Bounds on the spin states of a ligand-bridged chain of four spin-1/2 ions

The cluster has seven orbitals and 10 electrons, with model parameters in eV:
- ions A, B, C and D: orbital d₁ at ε = 0; U = 4
- ligands L, M and P: orbital p at ε = 0; no interaction
Each atom has Σ εᵢnᵢ + U Σ nᵢ↑nᵢ↓. The hopping −t Σσ (c†ᵢσ cⱼσ + h.c.) has t = 1.5 for A(d₁)–L(p), B(d₁)–L(p), B(d₁)–M(p), C(d₁)–M(p), C(d₁)–P(p) and D(d₁)–P(p).

E(S) is this finite model's lowest energy with total spin S. Which spin is lowest, and how much of the Hilbert space does a proof need?

Bounds are rounded outwards (lower ones down, upper ones up, after a tiny safety margin that can shift even round values). Differences and percentages come from the printed numbers.

Write n(s) for an atom with n electrons and spin s. The atomic multiplets used below are
- A, B, C and D: 0(0) at 0; 1(1/2) at 0; 2(0) at 4
- L, M and P: 0 for any filling

Sort the states of spin S into classes by the multiplet on each atom, merging classes that differ by a symmetry of the bond pattern. If a state's parts have lengths xₖ, then ⟨H⟩ ≥ Σ fₖxₖ² − 2Σ τₖₗxₖxₗ, where fₖ is class k's atomic energy and τₖₗ, for l < k, is the norm of the hopping between two classes. So this comparison matrix's lowest eigenvalue bounds E(S) from below. The matrix has 85 classes for S = 0, 73 classes for S = 1 and 19 classes for S = 2, of which the table lists the main ones.

class | A L B M C P D | f | τ to earlier rows, S = 0 | τ to earlier rows, S = 1 | τ to earlier rows, S = 2 | x² at the bound, S = 0 | true weight
1 | 1(1/2) 2(0) 1(1/2) 2(0) 1(1/2) 2(0) 1(1/2) | 0 | – | – | – | 0.344 | 0.387
2 | 1(1/2) 2(0) 1(1/2) 2(0) 2(0) 1(1/2) 1(1/2) | 4 | 2.12 to 1 | 2.12 to 1 | 2.12 to 1 | 0.096 | 0.112
3 | 1(1/2) 2(0) 1(1/2) 2(0) 2(0) 2(0) 0(0) | 4 | 2.12 to 2 | 2.12 to 2 | no such state | 0.013 | 0.015
4 | 1(1/2) 2(0) 2(0) 1(1/2) 1(1/2) 2(0) 1(1/2) | 4 | 2.12 to 1 | 2.12 to 1 | 2.12 to 1 | 0.101 | 0.086
5 | 1(1/2) 2(0) 2(0) 2(0) 0(0) 2(0) 1(1/2) | 4 | 2.12 to 4 | 2.12 to 4 | no such state | 0.020 | 0.010
6 | 2(0) 1(1/2) 1(1/2) 2(0) 1(1/2) 2(0) 1(1/2) | 4 | 2.12 to 1 | 2.12 to 1 | 2.12 to 1 | 0.139 | 0.150
7 | 2(0) 2(0) 0(0) 2(0) 1(1/2) 2(0) 1(1/2) | 4 | 2.12 to 6 | 2.12 to 6 | no such state | 0.035 | 0.034
8 | 2(0) 2(0) 1(1/2) 1(1/2) 1(1/2) 2(0) 1(1/2) | 4 | 2.12 to 7 | 2.12 to 7 | – | 0.023 | 0.015
9 | 1(1/2) 2(0) 2(0) 1(1/2) 2(0) 1(1/2) 1(1/2) | 8 | 1.50 to 2, 1.50 to 4 | 1.50 to 2, 1.50 to 4 | 1.50 to 2, 1.50 to 4 | 0.014 | 0.013
10 | 2(0) 0(0) 2(0) 2(0) 1(1/2) 2(0) 1(1/2) | 8 | 2.12 to 2, 2.12 to 6 | 2.12 to 2, 2.12 to 6 | no such state | 0.022 | 0.024
11 | 2(0) 1(1/2) 1(1/2) 1(1/2) 2(0) 2(0) 1(1/2) | 8 | 1.50 to 4, 1.50 to 6 | 1.50 to 4, 1.50 to 6 | 1.50 to 4, 1.50 to 6 | 0.019 | 0.016
12 | 2(0) 1(1/2) 1(1/2) 2(0) 1(1/2) 1(1/2) 2(0) | 8 | 2.12 to 6 | 2.12 to 6 | 2.12 to 6 | 0.014 | 0.015
13 | 2(0) 1(1/2) 1(1/2) 2(0) 2(0) 1(1/2) 1(1/2) | 8 | 1.50 to 2, 1.50 to 6 | 1.50 to 2, 1.50 to 6 | 1.50 to 2, 1.50 to 6 | 0.020 | 0.022
14 | 2(0) 1(1/2) 2(0) 1(1/2) 1(1/2) 2(0) 1(1/2) | 8 | 1.50 to 4, 1.50 to 6, 1.50 to 8 | 1.50 to 4, 1.50 to 6, 1.50 to 8 | 1.50 to 4, 1.50 to 6, 1.50 to 8 | 0.022 | 0.017
the rest | … | … | … | … | … | 0.118 | 0.084

With their entries unrounded, the whole matrices' lowest eigenvalues are at least −3.622, −3.551 and −2.640. Next, keep all states below a cut in f. Alone they give an upper bound. Keeping their coupling to the rest, whose own block is replaced by floors from its comparison matrix, gives a lower bound. For S = 0 the cuts keep 2, 38, 134 and 190 of 196 states. The last row is a verified diagonalization, and the others took 1.0 s in all.

method | E(0) | E(1) | E(2)
classes by charge alone | ≥ −3.622 | ≥ −3.551 | ≥ −2.640
classes by multiplet | ≥ −3.622 | ≥ −3.551 | ≥ −2.640
cut at 1 eV | [−3.622, 0.001] | [−3.551, 0.001] | [−2.640, 0.001]
cut at 6 eV | [−3.622, −2.353] | [−3.551, −2.311] | [−2.640, −2.183]
cut at 10 eV | [−3.519, −3.208] | [−3.266, −3.055] | [−2.640, −2.610]
cut at 16 eV | [−3.443, −3.422] | [−3.202, −3.194] | [−2.640, −2.639]
all states | [−3.4424, −3.4423] | [−3.2018, −3.2017] | [−2.6395, −2.6394]

For S = 0 the multiplet bound misses the last row's upper end by 0.1797 eV, or 5.2% of |E(0)|, which measures the gain from hopping. Making the true state's couplings between classes all negative changes nothing, so the slack comes from its parts not attaining the norms and floors. The ground state is a singlet, and the triplet is 240.5 to 240.7 meV higher. Given its upper bound, the rows down to the cut at 10 eV already exclude the other spins shown.

With every hopping scaled, the bound by multiplet and a numerical eigenvector give these brackets.

factor | E(0) | E(1) | E(2) | width/|E(0)|
0.25 | [−0.2133, −0.2118] | [−0.2133, −0.2102] | [−0.20624, −0.20623] | 0.71%
0.5 | [−0.876, −0.855] | [−0.875, −0.833] | [−0.77780, −0.77779] | 2.5%
1.5 | [−7.713, −7.295] | [−7.421, −6.613] | [−5.01107, −5.01106] | 5.7%
2 | [−12.321, −11.696] | [−11.750, −10.499] | [−7.62847, −7.62846] | 5.3%